Rotating before bounding: the Majorana–Hubbard model on an open chain of eight sites

The γᵢ are Hermitian, with γᵢγⱼ + γⱼγᵢ = 2δᵢⱼ, and act on 16 states, of both fermion parities. A string is a Hermitian product such as iγ₁γ₂, and squares to 1. Enclose the lowest eigenvalue E₀ of
  (a) H = 2iγ₁γ₂ + 2iγ₂γ₃ + 2iγ₃γ₄ + 2iγ₄γ₅ + 2iγ₅γ₆ + 2iγ₆γ₇ + 2iγ₇γ₈ + γ₁γ₂γ₃γ₄ + γ₄γ₅γ₆γ₇
  (b) H = 3iγ₁γ₂ − iγ₂γ₃ + 2iγ₃γ₄ + 3iγ₄γ₅ + 2iγ₅γ₆ − iγ₆γ₇ + 3iγ₇γ₈ + γ₁γ₂γ₃γ₄ + 2γ₂γ₃γ₄γ₅

Bounds, including intermediate ones, are rounded outwards (lower ones down, upper ones up). Percentages come from the rounded numbers as printed.

(a) A sum Σ aP of mutually anticommuting strings squares to Σ a², so it is at least −√(Σ a²). Splitting the terms into such groups,
  2iγ₁γ₂ + 2iγ₂γ₃ ≥ −√(4 + 4) = −2√2
  2iγ₃γ₄ + 2iγ₄γ₅ ≥ −√(4 + 4) = −2√2
  2iγ₅γ₆ + 2iγ₆γ₇ ≥ −√(4 + 4) = −2√2
  γ₄γ₅γ₆γ₇ + 2iγ₇γ₈ ≥ −√(1 + 4) = −√5
  γ₁γ₂γ₃γ₄ ≥ −1
and E₀ ≥ −1 − 6√2 − √5 ≥ −11.7214.

A unitary U = exp(iθG/2) keeps the spectrum but changes this bound, so G and θ can be chosen to improve it. A string P that anticommutes with G becomes U†PU = cP + i·sPG, where c = cos θ and s = sin θ. G = iγ₄γ₆ with c = 0.6, s = 0.8 sends
  2iγ₃γ₄ → (6i/5)γ₃γ₄ − (8i/5)γ₃γ₆, 2iγ₄γ₅ → (6i/5)γ₄γ₅ + (8i/5)γ₅γ₆, 2iγ₅γ₆ → (6i/5)γ₅γ₆ − (8i/5)γ₄γ₅, 2iγ₆γ₇ → (6i/5)γ₆γ₇ + (8i/5)γ₄γ₇, γ₁γ₂γ₃γ₄ → 0.6γ₁γ₂γ₃γ₄ − 0.8γ₁γ₂γ₃γ₆
and gives H′ = 2iγ₁γ₂ + 2iγ₂γ₃ + (6i/5)γ₃γ₄ − (8i/5)γ₃γ₆ − (2i/5)γ₄γ₅ + (14i/5)γ₅γ₆ + (6i/5)γ₆γ₇ + (8i/5)γ₄γ₇ + 2iγ₇γ₈ + 0.6γ₁γ₂γ₃γ₄ − 0.8γ₁γ₂γ₃γ₆ + γ₄γ₅γ₆γ₇.

Grouping again,
  2iγ₁γ₂ + 2iγ₂γ₃ ≥ −2.829
  (6i/5)γ₃γ₄ − 0.8γ₁γ₂γ₃γ₆ + γ₄γ₅γ₆γ₇ ≥ −1.755
  0.6γ₁γ₂γ₃γ₄ − (2i/5)γ₄γ₅ ≥ −0.722
  −(8i/5)γ₃γ₆ + (14i/5)γ₅γ₆ + (6i/5)γ₆γ₇ ≥ −3.441
  (8i/5)γ₄γ₇ + 2iγ₇γ₈ ≥ −2.562
so E₀ ≥ −11.309.

For an upper bound, use the original H and start from the state with iγ₁γ₂ = iγ₃γ₄ = iγ₅γ₆ = iγ₇γ₈ = −1. Apply U in turn for
  G = iγ₆γ₈, c₁ = 15/17, s₁ = 8/17
  G = iγ₃γ₅, c₂ = 15/17, s₂ = −8/17
  G = iγ₁γ₃, c₃ = 15/17, s₃ = −8/17
  G = γ₄γ₅γ₆γ₈, c₄ = 40/41, s₄ = 9/41
Only products of the fixed strings have nonzero means in the starting state, so ⟨iγ₁γ₂⟩ = −c₃ = −15/17, ⟨iγ₂γ₃⟩ = s₃ = −8/17, ⟨iγ₃γ₄⟩ = −c₂c₃c₄ = −9000/11849, ⟨iγ₄γ₅⟩ = s₂ = −8/17, ⟨iγ₅γ₆⟩ = −c₁c₂ = −225/289, ⟨iγ₆γ₇⟩ = −s₁c₄ + c₁s₂s₄ = −6520/11849, ⟨iγ₇γ₈⟩ = −c₁c₄ − s₁s₂s₄ = −9624/11849, ⟨γ₁γ₂γ₃γ₄⟩ = −c₂c₄ = −600/697, ⟨γ₄γ₅γ₆γ₇⟩ = s₁s₂c₄ − c₁s₄ = −4855/11849. This gives ⟨H⟩ = 2·(−15/17) + 2·(−8/17) + 2·(−9000/11849) + 2·(−8/17) + 2·(−225/289) + 2·(−6520/11849) + 2·(−9624/11849) − 600/697 − 4855/11849 = −7471/697 ≤ −10.7187.

Hence −11.309 ≤ E₀ ≤ −10.7187, a gap of 5.5% of the trial energy's depth below the spectrum's mean (at 0). Numerically (uncertified) E₀ ≈ −10.7499, so the lower bound has 95% of the slack.

(b) Grouping the terms,
  3iγ₁γ₂ + 2γ₂γ₃γ₄γ₅ ≥ −√(9 + 4) = −√13
  −iγ₂γ₃ + 2iγ₃γ₄ ≥ −√(1 + 4) = −√5
  3iγ₄γ₅ + 2iγ₅γ₆ ≥ −√(9 + 4) = −√13
  −iγ₆γ₇ + 3iγ₇γ₈ ≥ −√(1 + 9) = −√10
  γ₁γ₂γ₃γ₄ ≥ −1
and E₀ ≥ −1 − √5 − √10 − 2√13 ≥ −13.6095.

G = iγ₃γ₅ with c = 0.6, s = −0.8 sends
  −iγ₂γ₃ → −(3i/5)γ₂γ₃ − (4i/5)γ₂γ₅, 2iγ₃γ₄ → (6i/5)γ₃γ₄ − (8i/5)γ₄γ₅, 3iγ₄γ₅ → (9i/5)γ₄γ₅ + (12i/5)γ₃γ₄, 2iγ₅γ₆ → (6i/5)γ₅γ₆ − (8i/5)γ₃γ₆, γ₁γ₂γ₃γ₄ → 0.6γ₁γ₂γ₃γ₄ − 0.8γ₁γ₂γ₄γ₅
and gives H′ = 3iγ₁γ₂ − (3i/5)γ₂γ₃ − (4i/5)γ₂γ₅ + (18i/5)γ₃γ₄ + (i/5)γ₄γ₅ + (6i/5)γ₅γ₆ − (8i/5)γ₃γ₆ − iγ₆γ₇ + 3iγ₇γ₈ + 0.6γ₁γ₂γ₃γ₄ − 0.8γ₁γ₂γ₄γ₅ + 2γ₂γ₃γ₄γ₅.
G = iγ₁γ₅ with c = 0.96, s = 0.28 sends
  3iγ₁γ₂ → (72i/25)γ₁γ₂ + (21i/25)γ₂γ₅, −(4i/5)γ₂γ₅ → −(96i/125)γ₂γ₅ + (28i/125)γ₁γ₂, (i/5)γ₄γ₅ → (24i/125)γ₄γ₅ − (7i/125)γ₁γ₄, (6i/5)γ₅γ₆ → (144i/125)γ₅γ₆ + (42i/125)γ₁γ₆, 0.6γ₁γ₂γ₃γ₄ → 0.576γ₁γ₂γ₃γ₄ + 0.168γ₂γ₃γ₄γ₅, 2γ₂γ₃γ₄γ₅ → 1.92γ₂γ₃γ₄γ₅ − 0.56γ₁γ₂γ₃γ₄
and gives H″ = (388i/125)γ₁γ₂ + (9i/125)γ₂γ₅ − (3i/5)γ₂γ₃ + (18i/5)γ₃γ₄ + (24i/125)γ₄γ₅ − (7i/125)γ₁γ₄ + (144i/125)γ₅γ₆ + (42i/125)γ₁γ₆ − (8i/5)γ₃γ₆ − iγ₆γ₇ + 3iγ₇γ₈ + 0.016γ₁γ₂γ₃γ₄ + 2.088γ₂γ₃γ₄γ₅ − 0.8γ₁γ₂γ₄γ₅.

Grouping again,
  (388i/125)γ₁γ₂ − (7i/125)γ₁γ₄ + 2.088γ₂γ₃γ₄γ₅ ≥ −3.742
  −(3i/5)γ₂γ₃ + (18i/5)γ₃γ₄ − (8i/5)γ₃γ₆ ≥ −3.985
  0.016γ₁γ₂γ₃γ₄ + (9i/125)γ₂γ₅ + (24i/125)γ₄γ₅ ≥ −0.206
  −0.8γ₁γ₂γ₄γ₅ + (42i/125)γ₁γ₆ + (144i/125)γ₅γ₆ ≥ −1.443
  −iγ₆γ₇ + 3iγ₇γ₈ ≥ −3.163
so E₀ ≥ −12.539.

For an upper bound, use the rotated H and take the state with iγ₁γ₂ = iγ₃γ₄ = iγ₅γ₆ = iγ₇γ₈ = −1. Only products of the fixed strings have nonzero means, so ⟨iγ₂γ₅⟩ = ⟨iγ₂γ₃⟩ = ⟨iγ₄γ₅⟩ = ⟨iγ₁γ₄⟩ = ⟨iγ₁γ₆⟩ = ⟨iγ₃γ₆⟩ = ⟨iγ₆γ₇⟩ = ⟨γ₂γ₃γ₄γ₅⟩ = ⟨γ₁γ₂γ₄γ₅⟩ = 0, ⟨γ₁γ₂γ₃γ₄⟩ = −1. This gives ⟨H″⟩ = 3.104·(−1) + 3.6·(−1) + 1.152·(−1) + 3·(−1) + 0.016·(−1) = −10.872.

Hence −12.539 ≤ E₀ ≤ −10.872, a gap of 15% of the trial energy's depth below the spectrum's mean (at 0). Numerically E₀ ≈ −12.1548, so the upper bound has 77% of the slack.